Weighted clusters for the spin-1 Heisenberg model on a bond-depleted face-centred cubic lattice, J = (1, 1, 1)

Spins 1 sit on an infinite face-centred cubic lattice with 1/12 of its bonds removed. Its 3D cell has four sites (A1 to A4), and A2(1,0,0) is A2 shifted by (1,0,0) cells. Each cell's 22 bonds form three symmetry classes:
class 1, J₁ = 1: A1–A2, A1–A2(1,0,0), A1–A2(0,−1,0), A1–A2(1,−1,0), A1–A3, A1–A3(1,0,0), A1–A3(0,0,−1), A1–A3(1,0,−1), A2–A4, A2–A4(−1,0,0), A2–A4(0,0,−1), A2–A4(−1,0,−1), A3–A4, A3–A4(−1,0,0), A3–A4(0,−1,0), A3–A4(−1,−1,0) (making a connected net)
class 2, J₂ = 1: A1–A4, A1–A4(0,−1,−1), A2–A3, A2–A3(0,1,−1) (making chains)
class 3, J₃ = 1: A1–A4(0,0,−1), A2–A3(0,1,0) (making dimers)
H = Σ J Sᵢ·Sⱼ counts each bond once, with ħ = 1. Bound the ground-state energy per site, e.

Bounds are rounded outwards (lower ones down, upper ones up). Unless stated otherwise, gaps and percentages come from the printed numbers.

Let c₁, c₂, c₃ be the means of ⟨S·S⟩ over each class. Then e = 4c₁ + c₂ + 0.5 c₃. Adding angular momenta shows 8c₁ ≥ −9 on an eight-arm star, 2c₁ + c₃ ≥ −3 on a triangle (A1, A2, A4(0,0,−1)) and 4c₁ + 2c₂ ≥ −4 on a tetrahedron (A1, A2, A3, A4). Multiplying by 0.125, 0.5 and 0.5 and summing gives e ≥ −4.6250.

Any state bounds e from above. These repeat a unit along the given cell vectors, perhaps with commuting or disjoint gates on top, so that interval arithmetic can evaluate them on the infinite lattice.
optimized unit | repeated by | e ≤
four unentangled spins | (1,0,0) (0,1,0) (0,0,1) | −2.5 + 10⁻⁶
four spins with 22 commuting gates exp(−iθSᶻSᶻ), one a bond, in local axes | (1,0,0) (0,1,0) (0,0,1) | −2.8177
two 10-site clusters | (1,0,1) (1,−1,−1) (0,2,−1) | −2.6551
two 10-site clusters joined by six 3-site and one 2-site gate | (1,0,1) (1,−1,−1) (0,2,−1) | −2.7263

For Anderson's cluster bound, spread one cell's total couplings, 16 for c₁, 4 for c₂ and 2 for c₃, over the matching terms in a cluster, to make an operator W. Averaged over its symmetry copies, ⟨W⟩ = 4e in the ground state, so e ≥ λ/4 for its lowest eigenvalue λ. The weights can be tuned, and other terms added with weights that cancel over equivalent places, since neither changes that average. These are five of 33 clusters tried with tuned weights, each the best trade-off of bound and simplicity in its size range, except IV, picked as a weaker contrast:
I, A1 with four of its eleven neighbours: A1, A2(0,−1,0), A3(0,0,−1), A4(0,−1,−1), A3
II, A1 with five of its eleven neighbours: A1, A2(0,−1,0), A3(0,0,−1), A4(0,−1,−1), A2(1,−1,0), A3
III, A1 with six of its eleven neighbours: A1, A2(0,−1,0), A3(0,0,−1), A4(0,−1,−1), A2(1,−1,0), A3(1,0,−1), A3
IV, a class-1 square with four of its 24 neighbours: A1, A2, A4(−1,0,−1), A3(0,0,−1), A3, A2(0,−1,0), A2(0,0,−1), A3(0,1,−1)
V, A1 with eight of its eleven neighbours: A1, A2(0,−1,0), A3(0,0,−1), A4(0,−1,−1), A2(1,−1,0), A3(1,0,−1), A4(0,0,−1), A2, A3

The table has certified lower bounds on e, with the number of free weights in brackets. The gap is from a row's best bound to the best trial state's energy, relative to that energy's magnitude, 2.8177.
cluster | sites | bonds by class | equal weights | tuned weights | added pair terms | added four-site terms | gap | seconds
I | 5 | 5+2+1 | −4.3034 | −3.9640 (5) | −3.9322 (10) | −3.9219 (11) | 39% | 0.1
II | 6 | 7+2+1 | −4.2653 | −3.7429 (7) | −3.7037 (14) | −3.6977 (16) | 31% | 0.2
III | 7 | 9+3+1 | −4.0087 | −3.4960 (10) | −3.4416 (24) | −3.4222 (53) | 21% | 1
IV | 8 | 8+4+2 | −4.2201 | −4.0737 (1) | −4.0188 (2) | none free | 43% | 0.4
V | 9 | 13+4+2 | −4.0159 | −3.2780 (16) | −3.2564 (48) | not run | 16% | 8
On V, tuned weights close 62% of the gap from −4.0159 and added pair terms 1.8%. The 7 sites of III beat the 8 of IV by 0.5966.

Number the sites of III from 1 to 7. Each row's terms share its weight evenly.
for | terms | equal weight | mean in a ground state of that W | tuned weight
c₁ | 1–2 | 16/9 | 0.007 | 3.86
c₁ | 1–3 | 16/9 | −1.319 | 1.66
c₁ | 1–5 | 16/9 | −1.277 | 2.09
c₁ | 1–6 | 16/9 | −1.277 | 2.09
c₁ | 1–7 | 16/9 | −0.081 | 3.36
c₁ | 2–4 | 16/9 | −0.373 | 0.78
c₁ | 3–4 | 16/9 | −1.083 | 0.68
c₁ | 4–5 | 16/9 | −1.357 | 0.74
c₁ | 4–6 | 16/9 | −1.357 | 0.74
c₂ | 1–4 | 4/3 | 0.946 | 2.14
c₂ | 2–3 | 4/3 | −0.318 | 0.72
c₂ | 5–6 | 4/3 | 1.000 | 1.14
c₃ | 2–7 | 2 | −1.889 | 2
Equal weights let c₁ be −1.357 on 4–6 but 0.007 on the equivalent 1–2. Tuning gives these two terms the weights 0.74 and 3.9, and both means become −0.939 in a mixture of the tuned W's lowest states. For total Sᶻ = 0, 1, 2, 3, 4, W's lowest levels are −13.9887, −13.9887, −13.9887, −13.9813, −12.9848, and no other sector goes below the least of them. With these rounded weights, interval Cholesky factorization proves W ≥ −13.9888, so e ≥ −3.4972. The table's −3.4960 comes from a separate certificate, with the weights tuned to seven decimals.

That optimum still tells apart operators that the lattice makes equivalent. Added terms equalize the sets (a), (b) and (c) in turn, each the best of up to four tried, using ten of the 14 further free weights.
set | added terms | mean just before its turn | weight
(a) | (S·S)² on 1–2 | 1.617 | −0.45
(a) | (S·S)² on 1–3 | 1.942 | 0.27
(a) | (S·S)² on 1–5 | 1.935 | 0.16
(a) | (S·S)² on 1–6 | 1.935 | 0.16
(a) | (S·S)² on 1–7 | 1.726 | −0.36
(a) | (S·S)² on 2–4 | 2.059 | 0.2
(a) | (S·S)² on 3–4 | 1.778 | −0.08
(a) | (S·S)² on 4–5 | 2.022 | 0.05
(a) | (S·S)² on 4–6 | 2.022 | 0.05
(b) | S·S on 2–5 | 0.727 | −0.4
(b) | S·S on 3–6 | 0.869 | 0.4
(c) | S·S on 2–6 | 0.587 | −0.4
(c) | S·S on 3–5 | 0.818 | 0.4
The 13 earlier weights are now 3.08, 2.27, 2.45, 2.45, 2.92, 0.69, 0.64, 0.75, 0.75, 2.07, 0.64, 1.29, 2. With this rounding, W ≥ −13.7838, so e ≥ −3.4460, a gain of 0.0512. With unrounded weights, the three steps bring 70%, 7% and 23% of the gain. The table's −3.4416 comes from a separate certificate, with all 24 free weights tuned to seven decimals.

The best lower bound is the table's entry for V with added pair terms, whose certificate isn't printed. So −3.2564 ≤ e ≤ −2.8177, which is 0.3177 to 0.7564 below the unentangled state's −2.5.
uncertified mean | optimum of cluster V | best trial state | difference × coefficient in e
c₁ | −1.0403 | −1.0609 | −0.0824
c₂ | 0.6725 | 0.9506 | 0.2781
c₃ | 0.4644 | 0.9506 | 0.2431
The last column adds up to 0.4388, which differs from cluster V's gap of 0.4387 owing to rounding.

Retuning cluster III, without added terms, at other values of J₃ gives these bounds, beside its uncertified means:
J₃ | e ≥ | c₁ | c₂ | c₃
0.25 | −3.6819 | −1.19 | 0.94 | 0.96
0.5 | −3.5654 | −1.17 | 0.90 | 0.87
0.75 | −3.4863 | −1.08 | 0.73 | 0.30
1.25 | −3.5819 | −0.84 | 0.30 | −0.85
1.5 | −3.6962 | −0.80 | 0.24 | −0.97
2 | −3.9538 | −0.76 | 0.17 | −1.08